C–H stretches of ethyl hypofluorite with 2 quanta

In ethyl hypofluorite (SMILES CCOF), with the dihedral F–O–C–C near 180°, take 3 C–H bonds that share their C atom, namely those of the CH₃ group, and no other motion. With Δrᵢ a bond's extension and Morse parameters a = (1.93, 1.93, 1.92) Å⁻¹, let xᵢ = aᵢΔrᵢ ∈ ℝ, pᵢ = −i∂/∂xᵢ and yᵢ = 1 − exp(−xᵢ). Masses, angles and B3LYP/def2-SVP force constants, rounded, give in cm⁻¹

H = 67.5(p₁² + p₂²) + 66.8p₃² − 3.34p₁p₂ − 3.29(p₁p₃ + p₂p₃) + 36100(y₁² + y₂²) + 36500y₃² + 300y₁y₂ + 260(y₁y₃ + y₂y₃).

With eigenvalues E₀ ≤ E₁ ≤ … counted by multiplicity, enclose the cluster E₄ to E₉, in which the bonds share 2 quanta. All claims are about this model, not about experiment.

Bounds, including derived ones and the highest Ritz value, are rounded outwards (lower ones down, upper ones up), and the fraction paid for each cross term is rounded up. Percentages come from the printed numbers.

Uncoupled, the Morse levels are 3122.019(v + ½) − 67.5(v + ½)² for bonds 1, 2 and 3122.947(v + ½) − 66.8(v + ½)² for bond 3. In products of those states the cluster's diagonal energies are 10473.5 for |200⟩, |020⟩; 10609.1 for |110⟩; 10611.3 for |101⟩, |011⟩; 10479.5 for |002⟩. Moving one quantum gives elements such as ⟨200|H|110⟩ = −41.0, ⟨200|H|101⟩ = −41.7, ⟨110|H|101⟩ = −30.5 and ⟨101|H|011⟩ = −30.1; for harmonic bonds 1 and 2 with a single quantum it would be −1.67·23.13 + 150/23.13 = −32.1, where 23.13 is √(36100/67.5). The eigenvalues of this block are the usual local-mode estimate, and are not bounds.

To count levels, pay for each cross term out of its two squares (2|ab| ≤ a² + b²). That leaves 0.95 of the pᵢ² terms and (0.991, 0.991, 0.992) of the yᵢ² terms, so H is at least a sum of Morse oscillators with levels 3029.243(v + ½) − 64.125(v + ½)² for bonds 1, 2 and 3031.673(v + ½) − 63.46(v + ½)² for bond 3. It gives E₄ ≥ 10170.8, which is 246 too low. But it has just 10 states with at most 2 quanta, and the lowest of the others, |030⟩, proves E₁₀ ≥ 12815.3.

That is 2164 above the highest Ritz value in those 10 products, 10651.20, so Temple's inequality, with that Ritz vector's variance, gives E₉ ≥ 10646.74. For the other levels it would divide by spacings inside the cluster. Lehmann's method needs only the outer gap: if (H − λ)(H − 12815.3) is negative on a j-dimensional space, then E_(10−j) > λ. The table gives the distance between Lehmann's and Ritz's bounds before rounding, for three levels and for the widest in the cluster, which is also given relative to the cluster's spread of 233.

quanta in the basis | functions | E₀ | E₄ | E₉ | widest | widest/spread | time
≤ 2 | 10 | 0.060 | 8.3 | 4.4 | 8.3 | 3.6% | 50 ms
≤ 4 | 35 | 0.00050 | 1.2 | 0.55 | 1.2 | 0.52% | 60 ms
≤ 6 | 84 | 8.7×10⁻⁶ | 0.014 | 0.0091 | 0.014 | 0.0060% | 100 ms
≤ 8 | 165 | 5.1×10⁻⁷ | 0.00036 | 0.00023 | 0.00036 | 0.00015% | 400 ms

The best enclosures are 4632.49576 ≤ E₀ ≤ 4632.49577 and the following. The last column is the Ritz state's weight on products with all quanta in one bond, uncertified.

level | enclosure | block's eigenvalue | which is | weight
E₄ | [10416.6490, 10416.6495] | 10419.78 | too high | 0.71
E₅ | [10462.5939, 10462.5944] | 10464.93 | too high | 0.95
E₆ | [10466.6361, 10466.6365] | 10468.96 | too high | 0.94
E₇ | [10600.9194, 10600.9198] | 10602.73 | too high | 0.29
E₈ | [10648.8763, 10648.8766] | 10650.51 | too high | 0.06
E₉ | [10649.5515, 10649.5518] | 10651.19 | too high | 0.05

The same calculation encloses the lower clusters. The lowest 3 levels of a cluster span [93.277, 93.278] with 1 quantum and [49.986, 49.988] with 2. So for these C–H bonds the span provably shrinks from 1 to 2 quanta.

Gaps and ratios use the printed bounds unless stated. Intermediate decimals and uncertified values are each rounded from full precision.